Gap of a frustration-free condensate with 4 modes

N bosons with annihilators a, b, c, d have the Hamiltonian H/N, where H = B₁†B₁ + 2B₂†B₂ + 2B₃†B₃ + B₄†B₄ + 2B₅†B₅ + B₆†B₆ and
B₁ = 2ab − ac
B₂ = ac − ad
B₃ = 4b² − cd
B₄ = 2bc − c²
B₅ = 2bc − d²
B₆ = cd − d²
Bound the least nonzero level Δ as N → ∞.

All bounds are rounded outwards (lower ones down, upper ones up).

H is a sum of positive terms hᵢⱼ, one for each pair of particles. On monomials in the creation operators it acts by differentiation, and is an integer matrix. It conserves n(b) + n(c) + n(d). Two particles: H = [[4,−2,0], [−2,3,−2], [0,−2,2]] on ab,ac,ad; H = [[64,0,0,−8,0], [0,12,−4,0,−8], [0,−2,2,0,0], [−16,0,0,3,−2], [0,−4,0,−1,6]] on b²,bc,c²,cd,d²; and H = 0 on any other pair. So a pair term has norm at most 66.032.

Upper bounds. A condensate φ on which every B vanishes has zero energy. Move one boson to an eigenvector of the weighted sum of ∇B∇Bᵀ/|φ|². That state is an eigenstate of H/N up to an error of order 1/√N, so each nonzero eigenvalue x is at least Δ. A search for condensates with low x gave these examples. By amplitudes a:b:c:d,
1:0:0:0 has [[0,0,0,0], [0,4,−2,0], [0,−2,3,−2], [0,0,−2,2]], x²(x − 3)(x − 6) = 0, so Δ ≤ 3.
0:1:2:2 has [[0,0,0,0], [0,176,−24,−64], [0,−24,24,−12], [0,−64,−12,44]]/9, x²(9x² − 244x + 912) = 0, so Δ ≤ 4.478.
12:1:2:2 has [[0,0,0,0], [0,752,−312,−64], [0,−312,456,−300], [0,−64,−300,332]]/153, x²(2601x² − 26180x + 61392) = 0, so Δ ≤ 3.720.
2:1:2:2 has [[0,0,0,0], [0,192,−32,−64], [0,−32,36,−20], [0,−64,−20,52]]/13, x²(169x² − 3640x + 13248) = 0, so Δ ≤ 4.639.
1:1:2:2 has [[0,0,0,0], [0,180,−26,−64], [0,−26,27,−14], [0,−64,−14,46]]/10, x²(50x² − 1265x + 4707) = 0, so Δ ≤ 4.534.

Lower bounds. H² sums products of pair terms that coincide (≥ 0), share one particle (T) or are disjoint (R ≥ 0). If T + tR ≥ κH for n particles and some fixed t, averaging over the n-subsets of N particles gives T + tR(n − 3)/(N − 3) ≥ κH(N − 2)/(n − 2). For large N the left side is at most H², so Δ ≥ κ/(n − 2). For n = 3, κ is the least generalized eigenvalue away from the zero mode. On the classes of connected states on which H acts:
a²b,a²c,a²d: H = [[8,−4,0], [−4,6,−4], [0,−4,4]], T = [[40,−28,8], [−28,34,−20], [8,−20,16]], (κ − 3)(κ − 6) = 0, κ = 3
ab²,abc,abd,ac²,acd,ad²: H = [[72,−2,0,0,−8,0], [−4,19,−2,−8,0,−8], [0,−2,6,0,−2,0], [0,−4,0,8,−2,0], [−16,0,−2,−4,8,−6], [0,−4,0,0,−3,10]], T = [[1056,−168,16,48,−104,48], [−336,216,−40,−132,64,−88], [32,−40,16,24,−14,20], [48,−66,12,58,−22,28], [−208,64,−14,−44,58,−70], [48,−44,10,28,−35,64]], 1488κ⁵ − 54511κ⁴ + 649980κ³ − 3084743κ² + 5598588κ − 3268960 = 0, κ = 1.169
b³,b²c,b²d,bc²,bcd,bd²,c³,c²d,cd²,d³: H = [[192,0,0,0,−8,0,0,0,0,0], [0,88,0,−4,0,−8,0,−16,0,0], [0,0,64,0,0,0,0,0,−16,0], [0,−4,0,26,0,0,−12,0,−8,0], [−48,0,0,0,15,−2,0,−4,0,−24], [0,−8,0,0,−1,6,0,0,0,0], [0,0,0,−4,0,0,6,0,0,0], [0,−16,0,0,−2,0,0,8,−2,0], [0,0,−16,−8,0,0,0,−2,12,−6], [0,0,0,0,−4,0,0,0,−2,18]], T = [[24576,0,0,0,−1120,0,0,32,0,192], [0,3488,0,−400,32,−608,48,−464,48,0], [0,0,128,128,0,0,0,32,−144,48], [0,−400,128,424,0,16,−216,64,−160,48], [−6720,64,0,0,392,−24,0,−36,40,−360], [0,−608,0,16,−12,32,0,132,0,24], [0,16,0,−72,0,0,48,0,16,0], [96,−464,32,64,−18,132,0,42,−22,12], [0,48,−144,−160,20,0,48,−22,132,−126], [192,0,16,16,−60,8,0,4,−42,222]], κ = −15.68
That proves nothing.
For n = 4, t = 1, κ is the least generalized eigenvalue away from the zero mode. On the classes of connected states on which H acts:
a³b,a³c,a³d: H = [[12,−6,0], [−6,9,−6], [0,−6,6]], T + R = [[120,−84,24], [−84,102,−60], [24,−60,48]], (κ − 6)(κ − 12) = 0, κ = 6
a²b²,a²bc,a²bd,a²c²,a²cd,a²d²: H = [[80,−4,0,0,−8,0], [−8,26,−4,−12,0,−8], [0,−4,12,0,−4,0], [0,−6,0,14,−4,0], [−16,0,−4,−8,13,−10], [0,−4,0,0,−5,14]], T + R = [[2256,−396,40,112,−208,96], [−792,570,−132,−368,152,−176], [80,−132,120,80,−72,56], [112,−184,40,220,−88,72], [−416,152,−72,−176,206,−212], [96,−88,28,72,−106,176]], κ = 5.496
the 10 states connected to ab³: κ = 1.204
the 15 states connected to b⁴: κ = −7.367
That proves nothing.

Lower bounds on Δ as n grows. Knabe's version uses only the n-particle gap ε and the pair term's norm, and the other columns are κ/(n − 2):
n | largest matrix | gap ε of H ≥ | Knabe (ε − 66.032)/(n − 2) | t = 0 | t = 1 | t = 100 | seconds
3 | 10 | 3.158 | none | fails (≈ −16) | fails (≈ −16) | fails (≈ −16) | 0.02
4 | 15 | 7.274 | none | fails (≈ −5.4) | fails (≈ −3.7) | 1.63 | 0.03
5 | 21 | 12 | none | fails (≈ −2.5) | fails (≈ −0.44) | 3 | 0.04
7 | 36 | 18 | none | fails (≈ −0.52) | 1.58 | 3 | 0.09
10 | 66 | 27 | none | 0.642 | 2.61 | 3 | 0.3
15 | 136 | 41.99 | none | 1.54 | 2.99999 | 2.99999 | 0.4
25 | 351 | 71.99 | 0.259 | 2.08 | 2.99999 | 2.99999 | 3

So Δ = 3 exactly. A worst state (uncertified) at n = 25, t = 100 has mean composition 96:2:<1:2%, against 100:0:0:0% for the best condensate above.